Ground state of 19 particles with the Riesz repulsion 1/r² in a hard-walled disc

19 identical classical particles are confined to the disc ρ ≤ 1 in 2 dimensions. Each of the 171 pairs adds v = 1/r², with r the straight-line distance. Enclose the lowest energy E₀ over all configurations.

Bounds, including the cost of any other n, are rounded outwards (lower ones down, upper ones up) after allowing for numerical error, which can move even a round value. Gaps come from the printed bounds.

The tangent in r² at r = 1.45 gives v ≥ 0.95124 − 0.22622r² (rounded outwards). All points lie in a ball of squared radius 1, so Σ_pairs r² ≤ 361, and E₀ ≥ 80. A regular 19-gon at ρ = 1 has the distances 0.329, 0.649, 0.952, 1.228, 1.471, 1.674, 1.832, 1.939, 1.993. Unrounded, they give v = 9.228, 2.371, 1.104, 0.6627, 0.4619, 0.3567, 0.2981, 0.2660, 0.2517, so E₀ ≤ 285.1.

The best of 600 numerical descents (no symmetry), with its particles grouped by ρ, and with distances and energies from the unrounded positions:
particles | ρ | azimuths φ (°) | nearest r | Σv within
5 | 0.459 | 59 131 203 275 347 | 0.54 | 23.6826
14 | 1 | 0 26 51 77 103 128 154 180 206 231 257 283 308 334 | 0.44 to 0.45 | 113.7617
Pairs between rows add 88.7106. The total, verified and rounded up, gives E₀ ≤ 226.155.

Let K(x, x′) = Σ_m K_m(ρ, ρ′) cos m(φ − φ′). If each K_m is a positive semidefinite form in a few functions of ρ, then Σ_ij K, with i = j included, is a sum of squares. Subtracting it and sharing the one-body terms among the pairs gives E₀ ≥ 171 min [v − 2K(x, x′) + W(x) + W(x′)] with W = −K(x, x)/18. With functions adapted to the trial configuration above, a semidefinite program picks K at sampled positions, and the minimum is then bounded rigorously on small cells that cover all positions. Its dual, the relaxed optimum, is a pair distribution that no configuration need have. The table gives its (uncertified) particle count and mean ρ in zones cut midway between the rows above. Gaps are relative to 19a|v′(a)| = 195, with a = 0.442 the median nearest distance.
functions for m = 0, 1, … | relaxed optimum | lower bound | gap | seconds
3 2 1 1 | 0.07 at 0.34, 18.93 at 1 | 144.6 | 42% | 4.0
4 2 2 2 1 1 1 | 2.75 at 0.35, 16.25 at 1 | 201.0 | 13% | 4.6
5 4 3 3 3 2 2 1 1 1 | 4.01 at 0.42, 14.99 at 1 | 221.67 | 2.3% | 5.3
7 6 5 5 4 4 3 3 3 2 2 1 1 1 1 | 4.73 at 0.45, 14.27 at 1 | 225.938 | 0.11% | 9.4
9 8 7 7 6 6 6 5 5 4 4 3 3 3 2 2 2 1 1 1 1 1 | 4.75 at 0.45, 14.25 at 1 | 225.977 | 0.091% | 16

A harmonic costs nothing on a thin ring where its own sum vanishes. On the trial's largest row, the unrounded angles give Σ_ij cos m(φ − φ′) = 3×10⁻⁷, 0, 0, 3×10⁻⁵, 0.01, 5×10⁻⁹, 0, 3×10⁻⁸, 0.03, 0.0002, 1×10⁻⁹, 0, 5×10⁻⁵, 195.87 for m = 1 to 14. Of the best kernel's gap of 0.178 (with shares from unrounded values), 30% is the trial's Σ_ij K, led by m = 0 (22%) and m = 5 (6%). Passing from sampled positions to whole cells loses 43%, and the rest is pairs above the minimum.

The number n of particles with ρ < 0.71875 is 5 in the trial and 4.75 in the best kernel's relaxed optimum. Once n is fixed, pairs with two, one or no particles there can have separate minima. For n = 5 a new kernel gives 10 × 1.375709 + 70 × 1.364355 + 91 × 1.283706 ≥ 226.079. One more kernel is made for n = 0 to 4 together and one for n = 6 to 19 together (36 s in all), and each n takes the best bound from any kernel, the earlier ones included:
n | E, at least
0 to 2 | 232.921
3 | 230.265
4 | 226.916
5 | 226.079
6 | 229.605
7 | 233.590
8 to 19 | 237.046
Every ground state thus has n = 5, and any other n costs at least 0.76 more. In all, 226.079 ≤ E₀ ≤ 226.155, a gap of 0.039% against the tangent's 75%.